OH⁸⁺ at a bond length of 0.25: a moment bootstrap for the energy, and which identities to add

An electron moves around two fixed nuclei on the z axis: A, of charge 8, at z = −0.125, and B, of charge 1, at z = 0.125. Its distances are a from A and b from B. E is the ground-state energy. In atomic units, without the constant Coulomb energy between A and B,
  H = −∇²/2 + V, with V = −8/a − 1/b.
A large variational calculation gives E ≈ −35.8537 (computed), and the continuum starts at 0. The task is to prove a lower bound without a basis set.

Use the prolate spheroidal coordinates λ = 4(a + b) and μ = 4(a − b), and let p = λ² − μ², so that λ ≥ 1, −1 ≤ μ ≤ 1 and V = 56μ/p − 72λ/p. The lowest state is unique and has no nodes, so it is a function of λ and μ. With Δ = ∇²,
  |∇λ|² = 64(λ² − 1)/p, |∇μ|² = 64(1 − μ²)/p, ∇λ·∇μ = 0, Δλ = 128λ/p, Δμ = −128μ/p.

Let ψ be the lowest state, ⟨X⟩ the mean of X with weight |ψ|², and g = ∇ ln ψ. For any function f, ⟨f(H − E)⟩ = 0, which after integrating by parts reads
  ⟨f|g|²/2 + f(V − E) − Δf/4⟩ = 0.
For any vector field Y, integrating by parts gives
  ⟨Y·g + div Y/2⟩ = 0,
where div(h∇v) = ∇h·∇v + hΔv. Here Y and ∇f must stay bounded near the charges, have no jumps, and grow at most like a power, so that no boundary term is left. The bootstrap keeps a few of these identities, forgets that they come from a wave function, and allows any probability distribution of the configuration and of g that satisfies them. The bound is the lowest energy of any allowed distribution. An identity that this distribution already satisfies can't improve it alone. One that it violates may not either, if other distributions tie with it. To prove a bound, add the identities with multipliers, so that f and Y become sums. Completing the square in g gives
  ⟨f(V − E) − Δf/4 + div Y/2 − |Y|²/(2f)⟩ ≤ 0, provided that f ≥ 0.
So if the function in these brackets is nowhere negative with E₀ in place of E, then (E − E₀)⟨f⟩ ≥ 0, and E ≥ E₀. “Proved” means that this was verified rigorously for all configurations by Bernstein subdivision. Proved bounds are rounded down, and the gaps and their percentages come from the bounds and E as printed. Limits are for ε → 0⁺, and a vanishing probability can still add to a mean that is large there. The distributions are rounded, so they meet even the kept identities only to within about 3% of their terms.

Each round scans a list of 22 simple identities for single additions, taking each f with its matching Y. It also looks for groups, by adding all the identities up to some degree and, if they gain, dropping the least useful in turn. It sets aside additions that gain too little, are numerically doubtful, or would bring more than 6 new identities or 17 in all. Of the rest it keeps the one with the largest estimate of ln(old gap/new gap)/(n + 1), even if another has a better bound. Here n is the number of identities added, and the gap is to the computed E. Any other additions shown are picked afterwards, and only if their bounds are worse and don't nearly tie. The tests on the distributions also come afterwards, and play no part in the choice.

Start with (1) and (2):
  (1) f = 1: ⟨|g|²⟩/2 + 56⟨μ/p⟩ − 72⟨λ/p⟩ − E = 0.
  (2) Y = ∇λ: ⟨∇λ·g⟩ + 64⟨λ/p⟩ = 0.
With f = 1 and Y = 2∇λ, E ≥ −128 is proved, which leaves a gap of 92 to the computed E.
The allowed distribution with the lowest energy is about this one (computed), which no wave function has:
  probability 1 at λ = 1/ε + 1, μ = 0 (far away, in the midplane), with g = −2∇λ
  probability 4ε at λ = 1, μ = ε − 1 (at A), with g = −2∇λ

Round 1. Some of the candidate identities, tested on this distribution with E = −128:
  (3) Y = μ∇μ: ⟨μ∇μ·g⟩ + 32⟨1/p⟩ − 96⟨μ²/p⟩ = 0.
    Here the left side is 0 + 64 − 192 ≈ −128.
  (4) Y = ∇μ: ⟨∇μ·g⟩ − 64⟨μ/p⟩ = 0.
    Here the left side is 0 + 128 ≈ 128.
  (5) Y = μ∇λ: ⟨μ∇λ·g⟩ + 64⟨λμ/p⟩ = 0.
    Here the left side is 0 − 128 ≈ −128.
Adding identities to those kept so far would give (computed):
  (3): E ≥ −49.0
  (3) and (4): E ≥ −36.5
  (5): no gain (meaning under about 1% of what is left to gain)
  (4): E ≥ −40.5
Keep (3) and (4). With f = 1 and Y = 1.044∇λ + (0.886 − 0.1μ)∇μ, E ≥ −36.55 is proved, which leaves a gap of 0.70.
The allowed distribution with the lowest energy is about this one (computed), which no wave function has:
  probability 0.89 at λ = 1.59, μ = −0.68 (0.11 from A), with g = −1.04∇λ − 0.954∇μ
  probability 0.11 at λ = 1.6, μ = 1 (on the axis, 0.075 from B), with g = −1.04∇λ − 0.786∇μ

Round 2. Some of the candidate identities, tested on this distribution with E = −36.55:
  (6) f = λμ: ⟨λμ|g|²⟩/2 + 56⟨λμ²/p⟩ − 72⟨λ²μ/p⟩ − E⟨λμ⟩ = 0.
    Here the left side is −25.8 + 24.1 + 40.3 − 28.7 ≈ 9.9.
  (7) Y = λμ∇λ: ⟨λμ∇λ·g⟩ + 96⟨λ²μ/p⟩ − 32⟨μ/p⟩ = 0.
    Here the left side is 35.7 − 53.8 + 7.1 ≈ −11.0.
  (8) f = μ²: ⟨μ²|g|²⟩/2 − 32⟨1/p⟩ + 96⟨μ²/p⟩ − 72⟨λμ²/p⟩ + 56⟨μ³/p⟩ − E⟨μ²⟩ = 0.
    Here the left side is 17.5 − 16.0 + 25.9 − 30.9 − 3.6 + 19.1 ≈ 12.0.
  (9) Y = μ²∇λ: ⟨μ²∇λ·g⟩ + 64⟨λμ²/p⟩ = 0.
    Here the left side is −27.6 + 27.5 ≈ −0.1.
  (10) Y = μ²∇μ: ⟨μ²∇μ·g⟩ + 64⟨μ/p⟩ − 128⟨μ³/p⟩ = 0.
    Here the left side is −6.5 − 14.2 + 8.3 ≈ −12.4.
  (11) f = λ: ⟨λ|g|²⟩/2 − 32⟨λ/p⟩ − 72⟨λ²/p⟩ + 56⟨λμ/p⟩ − E⟨λ⟩ = 0.
    Here the left side is 53.0 − 25.5 − 91.4 − 19.8 + 58.2 ≈ −25.5.
  (12) Y = λ∇λ: ⟨λ∇λ·g⟩ + 96⟨λ²/p⟩ − 32⟨1/p⟩ = 0.
    Here the left side is −81 + 122 − 16 ≈ 25.
Adding identities to those kept so far would give (computed):
  (6) and (7): no gain
  (8) and (9): E ≥ −36.17
  (10): E ≥ −36.15
  (11) and (12): no gain
Keep (10). With f = 1 and Y = 1.036∇λ + (0.9083 − 0.099μ − 0.034μ²)∇μ, E ≥ −36.16 is proved, which leaves a gap of 0.31.
The allowed distribution with the lowest energy is about this one (computed), which no wave function has:
  probability 0.727 at λ = 1.6, μ = −0.4 (0.15 from A), with g = −1.04∇λ − 0.942∇μ
  probability 0.23 at λ = 1.6, μ = −1 (on the axis, 0.075 from A), with g = −1.04∇λ − 0.973∇μ
  probability 0.043 at λ = 1.6, μ = 1 (on the axis, 0.075 from B), with g = −1.04∇λ − 0.775∇μ

Round 3. Some of the candidate identities, tested on this distribution with E = −36.16:
  (6) as above.
    Here the left side is −25.4 + 20.0 + 44.4 − 27.6 ≈ 11.4.
  (7) as above.
    Here the left side is 40.0 − 59.2 + 7.7 ≈ −11.5.
  (12) as above.
    Here the left side is −79 + 117 − 15 ≈ 23.
  (8) as above.
    Here the left side is 13.2 − 15.3 + 21.5 − 25.7 − 7.8 + 14.1 ≈ 0.0.
  (9) as above.
    Here the left side is −23.2 + 22.9 ≈ −0.3.
  (13) f = λ²: ⟨λ²|g|²⟩/2 + 32⟨1/p⟩ − 96⟨λ²/p⟩ − 72⟨λ³/p⟩ + 56⟨λ²μ/p⟩ − E⟨λ²⟩ = 0.
    Here the left side is 85 + 15 − 117 − 141 − 35 + 93 ≈ −100.
  (14) f = μ: ⟨μ|g|²⟩/2 + 32⟨μ/p⟩ − 72⟨λμ/p⟩ + 56⟨μ²/p⟩ − E⟨μ⟩ = 0.
    Here the left side is −15.9 − 7.7 + 27.8 + 12.5 − 17.3 ≈ −0.6.
  (5) as above.
    Here the left side is 25.0 − 24.7 ≈ 0.3.
  (15) Y = λ∇μ: ⟨λ∇μ·g⟩ − 64⟨λμ/p⟩ = 0.
    Here the left side is −24.5 + 24.7 ≈ 0.2.
Adding identities to those kept so far would give (computed):
  (6) and (7): no gain
  (8), (9), (12) and (13): E ≥ −35.926
  (5) and (14): E ≥ −36.146
  (15): no gain
Keep (8), (9), (12) and (13). Leaving one of them out would give, for example (computed):
  (9), (12) and (13) alone: E ≥ −35.961
  (8), (12) and (13) alone: E ≥ −35.963
With f = 1 + 0.002λ² − 0.1018μ² and Y = (1.01845 + 0.017λ − 0.11μ²)∇λ + (0.91817 − 0.1917μ − 0.13μ²)∇μ, E ≥ −35.929 is proved, which leaves a gap of 0.075.
The allowed distribution with the lowest energy is about this one (computed), which no wave function has:
  probability 0.552 at λ = 1.42, μ = −0.41 (0.13 from A), with g = −1.04∇λ − 0.988∇μ
  probability 0.22 at λ = 3.03, μ = −0.56 (0.31 from A), with g = −1.05∇λ − 0.998∇μ
  probability 0.11 at λ = 1.34, μ = −1 (on the axis, 0.043 from A), with g = −1.03∇λ − 1.09∇μ
  probability 0.11 at λ = 3.1, μ = −1 (on the axis, 0.26 from A), with g = −1.05∇λ − 1.07∇μ
  probability 0.008 at λ = 1.05, μ = 0.92 (0.016 from B), with g = −1.03∇λ − 0.69∇μ

Round 4. Some of the candidate identities, tested on this distribution with E = −35.929:
  (16) f = μ³: ⟨μ³|g|²⟩/2 − 96⟨μ/p⟩ + 192⟨μ³/p⟩ − 72⟨λμ³/p⟩ + 56⟨μ⁴/p⟩ − E⟨μ³⟩ = 0.
    Here the left side is −10.1 + 24.8 − 29.1 + 17.4 + 10.3 − 10.4 ≈ 2.9.
  (5) as above.
    Here the left side is 30.4 − 26.3 ≈ 4.1.
  (17) Y = λ²∇λ: ⟨λ²∇λ·g⟩ + 128⟨λ³/p⟩ − 64⟨λ/p⟩ = 0.
    Here the left side is −250 + 294 − 48 ≈ −4.
  (14) as above.
    Here the left side is −19.3 − 8.3 + 29.6 + 13.2 − 20.2 ≈ −5.0.
  (18) Y = μ³∇λ: ⟨μ³∇λ·g⟩ + 64⟨λμ³/p⟩ = 0.
    Here the left side is 18.3 − 15.5 ≈ 2.8.
  (6) as above.
    Here the left side is −40.6 + 19.5 + 51.4 − 42.2 ≈ −11.9.
  (7) as above.
    Here the left side is 67.3 − 68.5 + 8.3 ≈ 7.1.
Adding identities to those kept so far would give (computed):
  (5): E ≥ −35.918
  (17): E ≥ −35.922
  (5) and (14): E ≥ −35.898
  (16) and (18): E ≥ −35.893
  (6) and (7): E ≥ −35.918
Keep (16) and (18). Leaving one of them out would give, for example (computed):
  (16) alone: E ≥ −35.917
  (18) alone: E ≥ −35.922
With f = 1 + 0.0022λ² − 0.027μ² + 0.009μ³ and Y = (1.0167 + 0.018λ − 0.03μ² + 0.012μ³)∇λ + (0.91957 − 0.1154μ − 0.0506μ²)∇μ, E ≥ −35.895 is proved, which leaves a gap of 0.041.
The allowed distribution with the lowest energy is about this one (computed), which no wave function has:
  probability 0.361 at λ = 1.41, μ = −0.84 (0.071 from A), with g = −1.03∇λ − ∇μ
  probability 0.34 at λ = 3.02, μ = −0.64 (0.30 from A), with g = −1.05∇λ − 0.966∇μ
  probability 0.29 at λ = 1.3, μ = −0.08 (0.15 from A), with g = −1.04∇λ − 0.925∇μ
  probability 0.009 at λ = 1.26, μ = 1 (on the axis, 0.033 from B), with g = −1.04∇λ − 0.765∇μ

Round 5. Some of the candidate identities, tested on this distribution with E = −35.895:
  (15) as above.
    Here the left side is −25.0 + 26.1 ≈ 1.1.
  (14) as above.
    Here the left side is −18.1 − 8.3 + 29.3 + 12.9 − 19.2 ≈ −3.4.
Adding identities to those kept so far would give (computed):
  (15): E ≥ −35.890
  (14): E ≥ −35.887
Keep (14). With f = 1 − 0.0023μ + 0.0025λ² − 0.0259μ² + 0.0094μ³ and Y = (1.016354 + 0.0196λ − 0.03μ² + 0.01μ³)∇λ + (0.91947 − 0.1162μ − 0.0494μ²)∇μ, E ≥ −35.888 is proved, which leaves a gap of 0.034.
One more round was tried, but did not end in a better proved bound.

With 12 identities, the gap is 0.037% of the first one, and 0.096% of the binding energy.